The terms of spin 7/2 of g⁹ with a reversed quadrupole force: a test of Hund's first rule by pair counting

Nine electrons occupy the 18 states of one l = 4 shell, without spin–orbit coupling. With n_λ the number of pairs of orbital angular momentum λ,
H = 79 n₀ − 100 n₁ − 46 n₂ − 53 n₃ + 23 n₄ + 31 n₅ + 72 n₆ − 2 n₇ − 38 n₈,
scaled and rounded from Coulomb repulsion on a sphere's surface, with the monopole part dropped and the quadrupole part reversed. Bound E, the lowest of the eight terms of spin 7/2, and compare it with the term that Hund's rules pick.

Bounds are rounded outwards (lower ones down, upper ones up), and the certificate's collected terms down. Gaps and percentages come from the printed numbers.

Hund's term ¹⁰S occurs once and contains the determinant with m = 4, …, −4 up. That has n₁ = 3, n₃ = 7, n₅ = 11 and n₇ = 15, so E(¹⁰S) = −360. Likewise m = 4, 3, 2, 1, 0, −1, −2, −3 up and m = 4 down is a ⁸L state with n₁ = 12/5, n₂ = 3/11, n₃ ≈ 6.02, n₄ ≈ 0.902, n₅ = 380/39, n₆ = 79/55, n₇ ≈ 13.33 and n₈ ≈ 1.89, so, from the unrounded numbers, E ≤ −244.0.

Minimizing ⟨H⟩ over mean n_λ ≥ 0, under conditions that every state obeys, bounds E from below. Of the 36 pairs, spin 7/2 makes Y = n₁ + n₃ + n₅ + n₇ = S(S + 1)/2 + 3·9·7/8 = 63/2 triplets. So E ≥ −3357.0, at n₁ = 63/2 and n₂ = 9/2. The squares of the charge and spin multipoles of rank k ≤ 8 can't be negative: G_k = 9 + 2 Σ R_k n_λ ≥ 0 and G′_k = 27 + 2 (Σ_(λ odd) − 3 Σ_(λ even)) R_k n_λ ≥ 0, with the 6j symbol R_k = 9(−1)^λ{4 4 λ; 4 4 k}. With v particles unpaired (the seniority), the quasi-spin Casimir gives n₀ = (9 − v)(11 − v)/36. The levels divide into 4 with v = 7 and 4 with v = 9, so n₀ ≤ 2/9.

Each step imposes the violated condition that raises the bound most. Only the closest runners-up are named, and bounds come from the unrounded minima.
1. G₈ = 9 + (24310 n₀ − 19448 n₁ + 12376 n₂ − 6188 n₃ + 2380 n₄ − 680 n₅ + 136 n₆ − 17 n₇ + n₈)/12155 is −36.8 there. Imposing G₈ ≥ 0 gives E ≥ −1630.0, at n₂ = 9/2, n₃ ≈ 26.67 and n₇ ≈ 4.83. In its place, G₁ (which was −59) would give −1736.7, G′₈ (which was −37) would give −2312.9 and G₃ (which was −37) would give −2507.8.
2. G₁ = 9 − (20 n₀ + 19 n₁ + 17 n₂ + 14 n₃ + 10 n₄ + 5 n₅ − n₆ − 8 n₇ − 16 n₈)/10 is −32.1 there. Imposing G₁ ≥ 0 gives E ≥ −1170.8, at n₂ ≈ 0.336, n₃ ≈ 18.31, n₇ ≈ 13.19 and n₈ ≈ 4.16. In its place, G₄ (which was −21) would give −1171.5, G₇ (which was −16) would give −1378.4 and G′₇ (which was −7.1) would give −1596.5.
3. G₄ = 9 + (2002 n₀ + 1001 n₁ − 299 n₂ − 949 n₃ − 467 n₄ + 581 n₅ + 721 n₆ − 784 n₇ + 196 n₈)/1001 is −18.0 there. Imposing G₄ ≥ 0 gives E ≥ −1072.1, at n₀ = 80/91, n₁ ≈ 8.54, n₂ ≈ 3.62, n₃ ≈ 1.46 and n₇ ≈ 21.49. In its place, G₇ (which was −9.7) would give −1164.2.
4. G₃ = 9 − (770 n₀ + 539 n₁ + 167 n₂ − 191 n₃ − 365 n₄ − 245 n₅ + 119 n₆ + 392 n₇ − 196 n₈)/385 is −27.4 there. Imposing G₃ ≥ 0 gives E ≥ −772.4, at n₁ ≈ 3.84, n₂ ≈ 1.44, n₃ ≈ 7.65, n₅ ≈ 7.27, n₇ ≈ 12.74 and n₈ ≈ 3.06. In its place, G′₈ (which was −3.8) would give −1039.5.
Now all 17 hold. For a certificate, subtract the conditions with rounded multipliers, collect terms, and give all 36 pairs the lowest coefficient:
H ≥ H − 63.319 G₈ − 14.645 G₁ − 26.487 G₄ − 11.709 G₃ − 91.623 (Y − 63/2)
≥ 1840.684 − 47.904 n₀ − 72.582 n₁ − 72.584 n₂ − 72.583 n₃ + 26.503 n₄ − 72.583 n₅ + 54.368 n₆ − 72.584 n₇ − 72.585 n₈
≥ 1840.684 − 36·72.585 ≥ −772.4.

The best S = 7/2 vector in 9 determinants, with n_λ ≈ 0, 2.65, 0.84, 6.34, 0.64, 9.26, 1.14, 13.24, 1.88, gives E ≤ −353.6. Its excess of 418.8 over −772.4 comes from the certificate's terms (multiplier times value in the unrounded state), led by 126.953·1.14 for n₆ (35%), 63.319·1.99 for G₈ (30%), 99.088·0.640 for n₄ (15%), 26.487·1.28 for G₄ (8%) and 14.645·2.10 for G₁ (7%). The linear program (3 ms) leaves a gap of 234% of 179, the spread of the pair energies. For O cubic in the fermion operators, O†O + OO† ≥ 0 has no three-body part. These T1 and T2 conditions (0.2 s) raise the bound to −527.8 (gap 97%).
So −167.8 ≤ E − E(¹⁰S) ≤ 6.4, with the lower bound from the run with T1 and T2, whose own certificate isn't printed. That leaves their order unproved.

Lower and upper bounds on the lowest term of each spin, measured from ¹⁰S:
S | how many | linear program | + T1, T2 | at most
9/2 | 1 | 0.0 | 0.0 | 0.0
7/2 | 8 | −412.4 | −167.8 | 6.4
5/2 | 95 | −733.0 | −298.3 | −178.5
3/2 | 396 | −874.8 | −391.5 | −242.5
1/2 | 570 | −941.9 | −447.3 | −308.1
These bounds leave S = 3/2 or 1/2 open for the ground state.